Delsarte–Yudin bounds for 158 particles on the sphere S⁴ with the Riesz repulsion 1/r^(3/2)

N = 158 classical particles lie on the unit sphere in ℝ⁵, and r is the chord between two. The energy E sums 1/r^(3/2) over all 12403 pairs, and E₀ is its minimum.

Bounds are rounded outwards (lower ones down, upper ones up). Gaps come from the printed bounds, and shares of the gap are rounded so that they add up.

With t = x·y = 1 − r²/2, a pair has f(t) = 1/(2 − 2t)^(3/4). The zonal polynomials of S⁴ are P₁ = t, P₂ = (5t² − 1)/4, P₃ = (7t³ − 3t)/4, P₄ = (21t⁴ − 14t² + 1)/8, P₅ = (33t⁵ − 30t³ + 5t)/8, P₆ = (429t⁶ − 495t⁴ + 135t² − 5)/64, … By the addition theorem, each structure factor S_k = 1 + (1/79) Σ_pairs P_k(t) is a sum of squares. For h = Σ c_k P_k,
E = 12482 c₀ − 79 h(1) + Σ_pairs (f − h) + 79 Σ_(k≥1) c_k S_k,
so E₀ ≥ 12482 c₀ − 79 h(1) if h ≤ f and c₁, c₂, … ≥ 0.

Where should h touch f? The uniform moments are ⟨t^j⟩ = 0, 1/5, 0, 3/35, 0, 1/21, 0, 1/33, 0, … If S₁ to S_m vanished, a particle's 157 partners would have Σ t^j = 158⟨t^j⟩ − 1 = −1, 153/5, −1, 439/35, −1, 137/21, −1, 125/33, −1, … up to j = m. Rule m, the Gauss or Radau quadrature for these sums, puts w partners at each root t of a polynomial. As f's derivatives are nonnegative, its Hermite interpolant there is an h ≤ f. Each has c_k ≥ 0, and proves E₀ ≥ 79 Σ w f. The last column is the rule's own 1 + Σ w P_(m+1)(t), which no real configuration can make negative. All entries are calculated from the unrounded t and w.
m | polynomial | t (w) | f(t) | lower bound | S_(m+1)
1 | 157t + 1 | −0.006 (157) | 0.5918 | 7339 | −38
2 | (t + 1)(195t − 37) | −1 (25.88), 0.190 (131.12) | 0.3536, 0.6962 | 7934 | −42
3 | 190t² + 5t − 37 | −0.455 (77.29), 0.428 (79.71) | 0.4489, 0.9044 | 8436 | −17
4 | (t + 1)(259t² − 64t − 37) | −1 (7.62), −0.274 (89.57), 0.521 (59.81) | 0.3536, 0.4958, 1.033 | 8602 | −18
5 | 483t³ + 35t² − 197t − 5 | −0.664 (35.18), −0.025 (82.2), 0.616 (39.62) | 0.4059, 0.5836, 1.220 | 8736.2 | −9.0
6 | (t + 1)(336t³ − 77t² − 112t + 11) | −1 (2.94), −0.525 (48.81), 0.095 (74.08), 0.659 (31.17) | 0.3536, 0.4333, 0.6406, 1.334 | 8785.7 | −8.8
7 | 567t⁴ + 105t³ − 343t² − 35t + 22 | −0.778 (16.7), −0.324 (55.86), 0.221 (60.36), 0.696 (24.08) | 0.3861, 0.4817, 0.7171, 1.453 | 8818.3 | −3.9
8 | (t + 1)(363t⁴ − 27t³ − 198t² + 9t + 11) | −1 (1.23), −0.683 (24.87), −0.227 (56.05), 0.275 (53.29), 0.709 (21.56) | 0.3536, 0.4025, 0.5099, 0.7570, 1.502 | 8827.13 | −1.8
9 | 1749t⁵ + 1155t⁴ − 1170t³ − 630t² + 125t + 35 | −0.886 (5.05), −0.602 (27.59), −0.179 (53.33), 0.294 (50.15), 0.713 (20.87) | 0.3694, 0.4177, 0.5255, 0.7721, 1.515 | 8828.89 | 4.2
At m = 10, the rule has a root outside (−1, 1). Rule 9 has S₁₁ = 6.0, S₁₂ = −3.0, S₁₃ = −2.2, S₁₄ = 2.6, S₁₅ = 0.91.

For an explicit h of degree 5, round the nodes to −0.7, −0.7, 0, 0, 0.6, 0.6 (doubled where h is tangent). Calculated unrounded and shown to 5 decimals, f's divided differences are
order 0: 0.39938, 0.39938, 0.5946, 0.5946, 1.18218, 1.18218
order 1: 0.1762, 0.27888, 0.44595, 0.97929, 2.21658
order 2: 0.14669, 0.23867, 0.88889, 2.06215
order 3: 0.13139, 0.50017, 1.95543
order 4: 0.28368, 1.11943
order 5: 0.64289
h = 0.39938 + 0.1762(t + 0.7) + 0.14669(t + 0.7)² + 0.13139(t + 0.7)²t + 0.28368(t + 0.7)²t² + 0.64289(t + 0.7)²t²(t − 0.6)
= 0.5946 + 0.44595t + 0.28064t² + 0.30353t³ + 0.79799t⁴ + 0.64289t⁵
= 0.71913 + 0.72911 P₁ + 0.6501 P₂ + 0.50741 P₃ + 0.304 P₄ + 0.15585 P₅.
Here f − h = (t + 0.7)²t²(t − 0.6)² f⁽⁶⁾(ξ)/720 ≥ 0, h(1) = 3.0656 and E₀ ≥ 8733.

Rule 9 violates S₁₂ ≥ 0. Linear programs go further, with h ≤ f proved in interval arithmetic.
degree | k > 9 held at S_k ≈ 0 | nearest shells t (w) with w ≥ 0.01, uncertified | lower bound | next S_k ≤ −0.002 (k ≤ 28) | seconds
12 | 12 | −0.163 (51.07), 0.298 (49.36), 0.713 (20.77) | 8829.08 | S₁₃ = −4.3 | 0.08
13 | 12, 13 | −0.067 (34.45), 0.311 (45.81), 0.714 (20.49) | 8829.54 | S₁₄ = −2.1 | 0.08
14 | 12, 13, 14 | 0.016 (27.03), 0.323 (42.21), 0.715 (20.3) | 8829.78 | S₁₅ = −1.2 | 0.09
15 | 12, 13, 14, 15 | 0.065 (24.83), 0.331 (39.53), 0.715 (20.21) | 8829.88 | S₁₉ = −0.65 | 0.09
28 | 12, 13, 14, 15, 19 | 0.079 (23.75), 0.333 (38.88), 0.716 (20.2) | 8829.89 | – | 0.1

The best of 393 numerical descents has, numerically, 106 kinds of site, with t from −1 to 0.783. Its verified energy gives 8829.89 ≤ E₀ ≤ 8834.59. Random positions average 9354.9, so the correlation energy (the amount that the upper bound saves) is 520.3. Relative to the correlation energy, the gap is 287% at degree 1, 173% at 2, 77% at 3, 45% at 4, 19% at 5, 9.4% at 6, 3.1% at 7, 1.4% at 8, 1.1% at 9, 1.1% at 12, 0.97% at 13, 0.92% at 14, 0.91% at 15 and 0.90% at 28.

Of the remaining gap of 4.70, Σ (f − h) supplies 39.2% (all shares are uncertified, and from unrounded values). Here the trial's pairs are assigned to the relaxed optimum's nearest shell in t:
r | partners, relaxed | partners, trial | share of gap
0.754 | 20.2 | 20.95 | 34.9%
1.155 | 38.9 | 39.37 | 3.8%
1.357 | 23.8 | 24.94 | 0.2%
1.562 | 33.4 | 22.39 | under 0.1%
1.641 | 15.1 | 26.3 | under 0.1%
1.791 | 12.4 | 6.04 | under 0.1%
1.867 | 12.1 | 15.97 | under 0.1%
1.990 | 1.21 | 1.04 | 0.3%
The S_k supply 60.8%, with 10.9% from those that the next table leaves out. Forbidding P_k at degree 28 adds the last column to the relative gap. A 0 means zero within the solvers' tolerance.
k | c_k | relaxed S_k | trial S_k | share of gap | loss
1 | 0.788 | 0 | 2.8×10⁻⁸ | under 0.1% | 647%
2 | 0.792 | 0 | 3.7×10⁻⁵ | under 0.1% | 246%
7 | 0.156 | 0 | 0.016 | 4.3% | 6.9%
8 | 0.0658 | 0 | 0.28 | 31.4% | 1.3%
9 | 0.0167 | 0 | 0.24 | 6.8% | 0.14%
10 | 0 | 5.8 | 5.6 | 0% | 0
11 | 0 | 1.6 | 0.18 | 0% | 0
12 | 0.00475 | 0 | 0.93 | 7.4% | 0.12%

No slack term can exceed the gap, so a ground state has every r ≥ 0.23 (by interval bounds on the last f − h; the trial's least is 0.659) and S₁ ≤ 4.70/(79c₁) ≤ 0.076, or |Σx| ≤ 3.5.